From DQG towards DQG+T1+T2, one inequality at a time: phosphirane (C₂H₅P) with C–P at 2 Å, (8e, 8o)

The model geometry is Cs, with these bond lengths in Å: C1–C2 1.49; each C–P 1.86; C1–H1, C2–H4 1.09; C1–H2, C2–H3 1.09; P–H5 1.43. Angles: H1–C1–C2 118°, H2–C1–C2 118°, H5–P–C1 95°. Dihedrals: P–C1–C2–H3 −107°, H1–C1–C2–P −110°, H5–P–C1–C2 about −92°. From there C1–P and C2–P are set to 2 Å, with the other exactly given coordinates fixed. H is the Coulomb Hamiltonian of 8 electrons in the 8 natural orbitals of a ¹A′ CASSCF/cc-pVDZ solution, with 12 inner orbitals (8 a′, 4 a″) kept full. This finite model is defined by its integrals in double precision, and its lower bounds say nothing about the continuum.

Orbitals (Cs labels; main atomic weights):
1 (a′): σ(C1–C2); C 2p 64%, C 2s 16%
2 (a′): σ(P–H5); H5 1s 42%, P 3p 39%
3 (a′): σ(C–P); C 2p 60%, P 3p 35%
4 (a″): mixed; P 3p 59%, C 2p 35%
5 (a″): σ*(C–P); C 2p 54%, P 3p 40%
6 (a′): σ*(C–P); P 3p 50%, C 2p 29%
7 (a′): σ*(P–H5); H5 1s 47%, P 3p 42%
8 (a″): σ*(C1–C2); C 2p 64%, C 2s 33%

The determinant Φ with occupations |22220000⟩ lies at −419.3410 hartree. E is H's lowest singlet eigenvalue, in millihartree (mEh) from there, and −E will be called the correlation energy. Starting from the DQG lower bound, how much does each short violated inequality of type T1 or T2 buy?

Energy bounds are rounded outwards (lower ones down, upper ones up). The gaps and percentages that follow come from the printed numbers.

⟨H⟩ is linear in the one- and two-electron density matrices (the moments), so its minimum under conditions that every state obeys is a lower bound, here certified in interval arithmetic. The minimizing moments are called the optimum. With annihilators a, occupations n = a†a and their total N, ⟨B†B⟩ ≥ 0 for any linear combination B of monomials aa (D), a†a† (Q) or a†a (G). For aaa (T1) or a†aa (T2), the three-electron terms cancel in ⟨B†B + BB†⟩ ≥ 0. The moments are spin-invariant, and obey the sum rules ⟨X(N − 8)⟩ = ⟨XS_z⟩ = 0 for X = 1 or a†a.

Full CI (900 ¹A′ functions) gives a state Ψ with the leading weights |22220000⟩ 0.932, |22111100⟩ 0.017, |22202000⟩ 0.013, |20220020⟩ 0.0072, |12121001⟩ 0.0047, |22022000⟩ 0.0046 and occupations 1.980, 1.977, 1.955, 1.948, 0.062, 0.034, 0.023, 0.021. Ψ proves E ≤ −85.166 and is numerically exact, so a lower bound's gap to that is its own slack. DQG gives E ≥ −93.39, a gap of 9.7% of the correlation energy, and DQG+T1+T2 gives E ≥ −85.466 (0.35%, in 6.3 s). Each step below finds a few monomials that expose a violation in the last optimum, imposes the condition on all their combinations (a small block of its matrix), and minimizes again. Progress is given as a share of the way from DQG to DQG+T1+T2. Moments are uncertified, and those of the DQG optimum include the occupations 1.977, 1.974, 1.952, 1.939, 0.067, 0.041, 0.026, 0.024.

Step 1. The optimum violates T2 on orbitals 3 [σ(C–P)], 4 [mixed] and 5, 6 [σ*(C–P)]. Take B₁ = a†₆↓a₅↑a₃↑ and B₂ = a†₆↓a₆↑a₄↑ (braces are anticommutators).
rounded mean of | Ψ | DQG
{B₁†, B₁} = n₃↑n₅↑(1−n₆↓) + (1−n₃↑)(1−n₅↑)n₆↓ = n₆↓ + n₃↑n₅↑ − n₃↑n₆↓ − n₅↑n₆↓ | 0.0186 | 0.0247
{B₂†, B₂} = n₄↑n₆↑(1−n₆↓) + (1−n₄↑)(1−n₆↑)n₆↓ | 0.0122 | 0.0070
{B₁†, B₂} = [(1−n₆↓) + n₆↓]a†₃↑a†₅↑a₆↑a₄↑ = a†₃↑a†₅↑a₆↑a₄↑ | −0.0137 | −0.0149
In the last column the cross term's size exceeds the Cauchy–Schwarz limit √(0.0247×0.0070) = 0.0131. For B = B₁ + 2B₂, ⟨B†B + BB†⟩ = 0.0247 + 4×0.0070 − 4×0.0149 = −0.0069, against 0.0126 in Ψ. Then E ≥ −93.32, up by 0.07, and 0.9% of the way.

Step 2. The optimum violates T1 on orbitals 1 [σ(C1–C2)], 2 [σ(P–H5)], 4 [mixed] and 7 [σ*(P–H5)]. Take B₁ = a₇↑a₄↑a₁↑ and B₂ = a₇↑a₄↑a₂↑.
rounded mean of | Ψ | after step 1
{B₁†, B₁} = n₁↑n₄↑n₇↑ + (1−n₁↑)(1−n₄↑)(1−n₇↑) = 1 − n₁↑ − n₄↑ − n₇↑ + n₁↑n₄↑ + n₁↑n₇↑ + n₄↑n₇↑ | 0.0100 | 0.0093
{B₂†, B₂} = n₂↑n₄↑n₇↑ + (1−n₂↑)(1−n₄↑)(1−n₇↑) | 0.0018 | −0.0002
{B₁†, B₂} = [n₄↑n₇↑ − (1−n₄↑)(1−n₇↑)]a†₁↑a₂↑ = −(1 − n₄↑ − n₇↑)a†₁↑a₂↑ | −0.0033 | −0.0041
The last column's −0.0002 for B₂ is already impossible, and the cross term makes it worse. For B = B₁ + 2B₂, ⟨B†B + BB†⟩ = 0.0093 − 4×0.0002 − 4×0.0041 = −0.0079, against 0.0040 in Ψ. Then E ≥ −93.24, up by 0.08, and 1.9% of the way.

Step 3. The optimum violates T1 on orbitals 1 [σ(C1–C2)], 4 [mixed], 5, 6 [σ*(C–P)] and 8 [σ*(C1–C2)]. Take B₁ = a₈↑a₅↑a₁↓, B₂ = a₆↓a₅↑a₄↑ and B₃ = a₆↑a₅↑a₄↓.
rounded mean of | Ψ | after step 2
{B₁†, B₁} = n₁↓n₅↑n₈↑ + (1−n₁↓)(1−n₅↑)(1−n₈↑) = 1 − n₁↓ − n₅↑ − n₈↑ + n₁↓n₅↑ + n₁↓n₈↑ + n₅↑n₈↑ | 0.0038 | 0.0038
{B₂†, B₂} = n₄↑n₅↑n₆↓ + (1−n₄↑)(1−n₅↑)(1−n₆↓) | 0.0057 | 0.0030
{B₃†, B₃} = n₄↓n₅↑n₆↑ + (1−n₄↓)(1−n₅↑)(1−n₆↑) | 0.0030 | 0.0014
{B₁†, B₂} = [n₅↑ + (1−n₅↑)]a†₁↓a†₈↑a₆↓a₄↑ = a†₁↓a†₈↑a₆↓a₄↑ | 0.0000 | −0.0024
{B₁†, B₃} = [n₅↑ + (1−n₅↑)]a†₁↓a†₈↑a₆↑a₄↓ = a†₁↓a†₈↑a₆↑a₄↓ | 0.0004 | 0.0024
{B₂†, B₃} = [n₅↑ + (1−n₅↑)]a†₄↑a†₆↓a₆↑a₄↓ = a†₄↑a†₆↓a₆↑a₄↓ | 0.0020 | 0.0025
For B = B₁ + B₂ − B₃, the last column gives ⟨B†B + BB†⟩ = 0.0038 + 0.0030 + 0.0014 − 2×0.0024 − 2×0.0024 − 2×0.0025 = −0.0064, against 0.0077 in Ψ. Then E ≥ −93.22, up by 0.02, and 2.1% of the way.

Step 4. The optimum violates T2 on orbitals 1 [σ(C1–C2)], 3 [σ(C–P)], 5 [σ*(C–P)] and 8 [σ*(C1–C2)]. Take B₁ = a†₅↓a₈↑a₃↑ and B₂ = a†₈↓a₈↑a₁↑.
rounded mean of | Ψ | after step 3
{B₁†, B₁} = n₃↑(1−n₅↓)n₈↑ + (1−n₃↑)n₅↓(1−n₈↑) = n₅↓ − n₃↑n₅↓ + n₃↑n₈↑ − n₅↓n₈↑ | 0.0173 | 0.0141
{B₂†, B₂} = n₁↑n₈↑(1−n₈↓) + (1−n₁↑)(1−n₈↑)n₈↓ | 0.0016 | 0.0007
{B₁†, B₂} = −[n₈↑ + (1−n₈↑)]a†₃↑a†₈↓a₅↓a₁↑ = −a†₃↑a†₈↓a₅↓a₁↑ | −0.0030 | −0.0048
In the last column the cross term's size exceeds the Cauchy–Schwarz limit √(0.0141×0.0007) = 0.0031. For B = B₁ + 3B₂, ⟨B†B + BB†⟩ = 0.0141 + 9×0.0007 − 6×0.0048 = −0.0084, against 0.0137 in Ψ. Then E ≥ −93.18, up by 0.04, and 2.7% of the way.

Step 5. The optimum violates T2 on orbitals 2 [σ(P–H5)], 4 [mixed], 5 [σ*(C–P)] and 7 [σ*(P–H5)]. Take B₁ = a†₅↓a₇↑a₄↑ and B₂ = a†₇↓a₇↑a₂↑.
rounded mean of | Ψ | after step 4
{B₁†, B₁} = n₄↑(1−n₅↓)n₇↑ + (1−n₄↑)n₅↓(1−n₇↑) = n₅↓ − n₄↑n₅↓ + n₄↑n₇↑ − n₅↓n₇↑ | 0.0266 | 0.0286
{B₂†, B₂} = n₂↑n₇↑(1−n₇↓) + (1−n₂↑)(1−n₇↑)n₇↓ | 0.0006 | 0.0003
{B₁†, B₂} = −[n₇↑ + (1−n₇↑)]a†₄↑a†₇↓a₅↓a₂↑ = −a†₄↑a†₇↓a₅↓a₂↑ | 0.0029 | 0.0056
In the last column the cross term's size exceeds the Cauchy–Schwarz limit √(0.0286×0.0003) = 0.0029. For B = B₁ − 4B₂, ⟨B†B + BB†⟩ = 0.0286 + 16×0.0003 − 8×0.0056 = −0.0114, against 0.0130 in Ψ. Then E ≥ −93.13, up by 0.05, and 3.3% of the way.

Step 6. The optimum violates T1 on orbitals 3 [σ(C–P)], 4 [mixed] and 5 [σ*(C–P)]. For B = a₅↑a₄↑a₃↑, {B†, B} = n₃↑n₄↑n₅↑ + (1−n₃↑)(1−n₄↑)(1−n₅↑) = 1 − n₃↑ − n₄↑ − n₅↑ + n₃↑n₄↑ + n₃↑n₅↑ + n₄↑n₅↑ has the mean 0.0006 in Ψ, but −0.0006 in that optimum. Then E ≥ −93.12, up by 0.01, and 3.4% of the way.

Step 7. The optimum violates T2 on orbitals 1 [σ(C1–C2)], 3 [σ(C–P)], 5 [σ*(C–P)] and 8 [σ*(C1–C2)]. Take B₁ = a†₁↓a₃↑a₁↑ and B₂ = a†₅↓a₈↑a₁↑.
rounded mean of | Ψ | after step 6
{B₁†, B₁} = n₁↑(1−n₁↓)n₃↑ + (1−n₁↑)n₁↓(1−n₃↑) = n₁↓ − n₁↑n₁↓ + n₁↑n₃↑ − n₁↓n₃↑ | 0.0042 | 0.0036
{B₂†, B₂} = n₁↑(1−n₅↓)n₈↑ + (1−n₁↑)n₅↓(1−n₈↑) | 0.0023 | 0.0003
{B₁†, B₂} = [n₁↑ + (1−n₁↑)]a†₃↑a†₅↓a₈↑a₁↓ = a†₃↑a†₅↓a₈↑a₁↓ | −0.0006 | −0.0022
In the last column the cross term's size exceeds the Cauchy–Schwarz limit √(0.0036×0.0003) = 0.0010. For B = B₁ + 2B₂, ⟨B†B + BB†⟩ = 0.0036 + 4×0.0003 − 4×0.0022 = −0.0040, against 0.0110 in Ψ. Then E ≥ −93.11, up by 0.01, and 3.5% of the way.

Step 8. The optimum violates T1 on orbitals 1 [σ(C1–C2)], 3 [σ(C–P)], 4 [mixed], 5, 6 [σ*(C–P)] and 8 [σ*(C1–C2)]. Take B₁ = a₄↑a₃↑a₁↑, B₂ = a₆↑a₅↑a₁↑ and B₃ = a₈↑a₅↑a₄↑.
rounded mean of | Ψ | after step 7
{B₁†, B₁} = n₁↑n₃↑n₄↑ + (1−n₁↑)(1−n₃↑)(1−n₄↑) = 1 − n₁↑ − n₃↑ − n₄↑ + n₁↑n₃↑ + n₁↑n₄↑ + n₃↑n₄↑ | 0.9441 | 0.9466
{B₂†, B₂} = n₁↑n₅↑n₆↑ + (1−n₁↑)(1−n₅↑)(1−n₆↑) | 0.0091 | 0.0088
{B₃†, B₃} = n₄↑n₅↑n₈↑ + (1−n₄↑)(1−n₅↑)(1−n₈↑) | 0.0054 | 0.0033
{B₁†, B₂} = [n₁↑ + (1−n₁↑)]a†₃↑a†₄↑a₆↑a₅↑ = a†₃↑a†₄↑a₆↑a₅↑ | 0.0275 | 0.0305
{B₁†, B₃} = [n₄↑ + (1−n₄↑)]a†₁↑a†₃↑a₈↑a₅↑ = a†₁↑a†₃↑a₈↑a₅↑ | −0.0257 | −0.0246
{B₂†, B₃} = [n₅↑ + (1−n₅↑)]a†₁↑a†₆↑a₈↑a₄↑ = a†₁↑a†₆↑a₈↑a₄↑ | 0.0038 | 0.0052
For B = B₁ − 9B₂ + 14B₃, the last column gives ⟨B†B + BB†⟩ = 0.9466 + 81×0.0088 + 196×0.0033 − 18×0.0305 − 28×0.0246 − 252×0.0052 = −0.2420, against 0.5674 in Ψ. Then E ≥ −93.09, up by 0.02, and 3.8% of the way.

Some later steps, taken in the same way:
step | type | the block's lowest eigenvalue | E ≥ | of the way | gap over −E
10 | T2 | −0.00064 | −93.06 | 4.2% | 9.3%
15 | T1 | −0.00078 | −92.97 | 5.3% | 9.2%
20 | T2 | −0.00069 | −92.90 | 6.2% | 9.1%
30 | T2 | −0.00053 | −92.52 | 11% | 8.6%
40 | T2 | −0.00091 | −92.40 | 12% | 8.5%

At step 10, withdrawing the block of step 1, 2, 3, 4, 5, 6, 7 or 8 would cost 0.08, 0.07, 0.01, 0.05, 0.06, under 0.01, 0.01 or 0.03 mEh. After step 40, the whole matrices still have an eigenvalue of −0.0048 in T1 and −0.0072 in T2.